The best shape of cluster for the infinite-U Hubbard model on the stacked Lieb lattice at n = 1/3

Spin-½ electrons move on an infinite three-dimensional lattice with sites A, B and C in each cell, and the operators c are projected so that no site is doubly occupied. Each cell's bonds, with the far end's cell offset in brackets, are of three types:
  α: A–B, A–C, B–A(1,0,0), C–A(0,1,0), with t = 1
  β (between layers): A–A(0,0,1), with t = 0.5
  γ (between layers): B–B(0,0,1), C–C(0,0,1), with t = 0.5
Coordination numbers are 6 for A, and 4 for B and C.

  H = −Σ_bonds t T_ij,

with T_ij = Σ_σ (c†_iσ c_jσ + h.c.) and n_i = n_i↑ + n_i↓. There are n = 1/3 electrons per site, or 1 per cell, and e is the ground-state energy per site.

Which of these clusters of seven sites gives the highest lower bound on e? Sites are named by position, so B100 is site B of cell (1,0,0).
  (a) A000 A001 A002 A003 A004 B004 B005
  (b) B012 B013 C101 A110 A111 C111 A112
  (c) B011 B012 C101 A110 A111 B111 C111
  (d) A000 B000 A001 B001 A002 A003 B003
  (e) B011 B012 C100 C101 A110 B110 A111
  (f) A011 B011 C100 C101 A110 C110 A111
  (g) A000 B000 C000 A001 B001 A100 A101
  (h) A000 B000 C000 A001 B001 C001 A010
  (i) B010 B011 C100 C101 A110 B110 A111

Bounds are rounded outwards (lower ones down, upper ones up). Gaps come from the printed numbers.

Averaging a ground state over the lattice's symmetries keeps its energy and gives equivalent terms equal means. The equivalent sites are B ~ C. So if a cluster operator h has the same total coefficient, for each type of term, as one cell of H − μ Σ n_i, then 3e − μ = ⟨h⟩, which is at least the lowest level λ of h over all sectors of particle number and Sᶻ. Each bound has its own best μ, and a cluster's means refer to a mixture of the lowest states of h with the right density. A cell has four α bonds, one β bond and two γ bonds, so with the sites numbered as listed, equal weights are:
cluster | bonds | shape | weight of a bond (α, β, γ) | of a site (A, B)
(a) | α 56, β 12 23 34 45, γ 67 | path | 4, 1/4, 2 | 1/5, 1
(b) | α 17 35 56, β 45 57, γ 12 | tree | 4/3, 1/2, 2 | 1/3, 1/2
(c) | α 15 35 56 57, β 45, γ 12 | tree | 1, 1, 2 | 1/2, 2/5
(d) | α 12 34 67, β 13 35 56, γ 24 | 4-ring, three dangling sites | 4/3, 1/3, 2 | 1/4, 2/3
(e) | α 17 35 47 56, β 57, γ 12 34 | 4-ring, three dangling sites | 1, 1, 1 | 1/2, 2/5
(f) | α 12 27 35 47 56, β 57, γ 34 | 4-ring, three dangling sites | 4/5, 1, 2 | 1/3, 1/2
(g) | α 12 13 26 45 57, β 14 67, γ 25 | two 4-rings, one dangling site | 4/5, 1/2, 2 | 1/4, 2/3
(h) | α 12 13 37 45 46, β 14, γ 25 36 | two 4-rings, one dangling site | 4/5, 1, 1 | 1/3, 1/2
(i) | α 15 27 35 47 56, β 57, γ 12 34 | two 4-rings, one dangling site | 4/5, 1, 1 | 1/2, 2/5

Upper bounds come from trial states. Uncorrelated sites, filled at random, have energy 0. A Fermi sea with one fixed spin direction on each site (a net spin of 0.17 per site) gives e ≤ −0.6625. Separate rods holding 5/7 of the bonds, in matrix-product states of bond dimension 50, give e ≤ −0.6278. A gap is the distance from a lower bound to −0.6625, relative to the energy 0.6625 gained over the uncorrelated sites.

Each bound is at its best μ. N lists the particle numbers in one optimal mixture, with uncertified probabilities.
cluster | equal weights | optimized weights | gap | N | seconds
(a) | −1.4666 | −1.1628 | 76% | 1 (0.02), 2 (0.58), 3 (0.21), 4 (0.06), 5 (0.13) | 0.7
(b) | −1.2089 | −1.1364 | 72% | 2 (0.59), 3 (0.41) | 0.2
(c) | −1.0543 | −0.9674 | 46% | 2 (0.70), 3 (0.30) | 0.2
(d) | −1.1983 | −1.1037 | 67% | 2 (0.443), 3 (0.554), others (0.003) | 0.5
(e) | −1.0600 | −1.0387 | 57% | 2 (0.72), 3 (0.28) | 0.3
(f) | −1.0457 | −1.0139 | 53% | 2 (0.61), 3 (0.39) | 0.3
(g) | −1.0101 | −0.9713 | 47% | 2 (0.62), 3 (0.38) | 0.3
(h) | −1.0082 | −0.9798 | 48% | 2 (0.61), 3 (0.39) | 0.3
(i) | −0.9824 | −0.9711 | 47% | 2 (0.71), 3 (0.29) | 0.2

Cluster (c) is best after optimization, while with equal weights (i) is best. More bonds do not settle it: (g) has 8, against 6 in (c). Reweighting helps (a) most, by 0.3038.

The weights of (a), at μ = −2.49, round to
  h = −4 T_56 − 0.5 T_45 − T_67 − 0.01 n_4 + 2.5 n_5 + 4.74 n_6 + 0.24 n_7.
With 0, 1, 2, … electrons the lowest levels are about 0.00, −0.998, −0.998, −0.998, −0.998, −0.998, −0.40, 7.47. The proved minimum gives e ≥ [−0.9983 − 2.49]/3 ≥ −1.1628.

The weights of (i), at μ = −0.63, round to
  h = −2.25(T_15 + T_35)/2 − 0.78(T_27 + T_47)/2 − 0.97 T_56 − 0.5 T_57 − (T_12 + T_34)/2 + 0.69 n_5 − 0.06 n_7 + 0.81(n_1 + n_3)/2 + 0.32(n_2 + n_4)/2 + 0.13 n_6.
The levels are about 0.00, −1.56, −2.282, −2.285, −2.14, −1.57, −0.61, 1.89. The proved minimum gives e ≥ [−2.2855 − 0.63]/3 ≥ −0.9719. A separate certificate, not shown, has less rounded coefficients, and its own minimum over all particle numbers gives −0.9711.

For (c), at μ = −0.98, h is the sum over rows of the coefficient times the average of the operators.
operators | equal share | mean at equal shares (uncertified) | optimized coefficient, rounded
T_ij on α bonds, total −4:
  T_15 | 1/4 | 0.42 | −1.52
  T_35, T_56, T_57 | 3/4 | 0.57 | −2.48
n_i on A, total 0.98:
  n_4 | 1/2 | 0.11 | −0.08
  n_5 | 1/2 | 0.49 | 1.06
n_i on B and C, total 1.96:
  n_1 | 1/5 | 0.48 | 1.3
  n_2 | 1/5 | 0.44 | 0.44
  n_3, n_6, n_7 | 3/5 | 0.28 | 0.22
The terms that leave no choice add −0.5 T_45 − T_12.
The levels are about 0.00, −1.47, −1.921, −1.924, −1.82, −1.56, −0.30, 2.94. The proved minimum gives e ≥ [−1.9241 − 0.98]/3 ≥ −0.9681. A separate certificate with less rounded coefficients gives −0.9674. Equal weights let ⟨n_5⟩ exceed ⟨n_4⟩ by 0.38, and the optimum brings both to about 0.41.

The gap 0.3049 of (c) splits among the terms of H by the difference of their uncertified means:
term | coefficient per site | mean in the bound | in the best trial state | part of the gap
T_ij on α bonds | −4/3 | 0.5374 | 0.4409 | 0.129
T_ij on β bonds | −1/6 | 0.4381 | 0.0954 | 0.057
T_ij on γ bonds | −1/3 | 0.5333 | 0.1764 | 0.119

Two shapes can share H, each adding its own λ. Pairing (c) with (g) gives −0.9623, with (h) −0.9663 and with (i) −0.9666, and pairing it with (a), (b), (d), (e) or (f) gains nothing at this precision.

Result: −0.9623 ≤ e ≤ −0.6625, a gap of 45%. The lower bound comes from pairing (c) with (g), by a separate certificate that is not shown.